Inner projections for two charged anyons with statistics parameter 1/3 in a trap

Two anyons in a plane gain the phase exp(iπα), α = 1/3, on exchange, and their wavefunction vanishes at contact. They have H = ½(p₁² + p₂² + r₁² + r₂²) + V in oscillator units, with V = 0.8/r at distance r. E is the second level with relative angular momentum α and an unexcited centre of mass.

Bounds are rounded outwards (lower ones down, upper ones up). Gaps come from the printed numbers.

Write the state as f(r) times the free r^(1/3) exp(−r²/4). On f, H = 7/3 + K + V, and means ⟨…⟩ have the weight r^(5/3) exp(−r²/2). Here Krᵏ = k rᵏ − k(k + 2/3) rᵏ⁻², so Kr = −(5/3)/r + r and Kr² = −16/3 + 2r². Its levels are 0, 2, 4, 6, … ⟨Krᵏ⟩ = 0 and ⟨r⟩ = μ = √2 Γ(11/6)/Γ(4/3) ≈ 1.489719 give ⟨r⁻¹⟩ = (3/5)μ, ⟨r²⟩ = 8/3, ⟨r³⟩ = (11/3)μ, ⟨r⁴⟩ = 112/9 and ⟨r⁵⟩ = (187/9)μ.

Schwarz's inequality gives V ≥ |g⟩⟨g|/⟨g²/V⟩ for any g. Choosing g = (K − ε)f makes this weaker repulsion solvable: it lifts as many of K's levels above ε as the quadratic form G = ⟨fg⟩ + ⟨g²/V⟩ has negative directions. Try f = 1 − (3/8)r², with Kf = 2 − (3/4)r² and 1/V = r/0.8:
⟨f²⟩ = ⟨1 − (3/4)r² + (9/64)r⁴⟩ = 1 − 2 + 7/4 = 3/4
⟨rf²⟩ = ⟨r − (3/4)r³ + (9/64)r⁵⟩ = μ − (11/4)μ + (187/64)μ = (75/64)μ.
So G ≈ 2.1822(ε − 2)² − 0.75000(ε − 2), negative from 2.000 to 2.344. Hence E − 7/3 ≥ 2.343.

At ε = 2.519, one of two levels must be lifted:
f = 1 + 0.766r − 0.743r²
g ≈ −1.27667/r + 1.44367 − 1.16355r + 0.385617r² (used unrounded)
⟨fg⟩ ≈ −0.786841
⟨g²/V⟩ ≈ 0.786582.
G ≈ −0.000259 < 0, so E − 7/3 ≥ 2.519. Bazley's projection on 2, 3, 4, 8 and 16 of K's eigenfunctions gives 2.406, 2.470, 2.495, 2.526 and 2.540.

Building f from the first n of 1, r, r², …, with Rayleigh–Ritz in the same, encloses E − 7/3. Gaps are relative to V's shift of this level, about 0.555.
n | lower | upper | gap | time
3 | 2.519 | 2.561 | 7.6% | 10 ms
4 | 2.55457 | 2.55490 | 0.059% | 10 ms
6 | 2.55486716 | 2.55486757 | 7.4×10⁻⁵% | 20 ms
8 | 2.5548675449 | 2.5548675464 | 2.7×10⁻⁷% | 30 ms
So 4.8882008782 ≤ E ≤ 4.8882008798.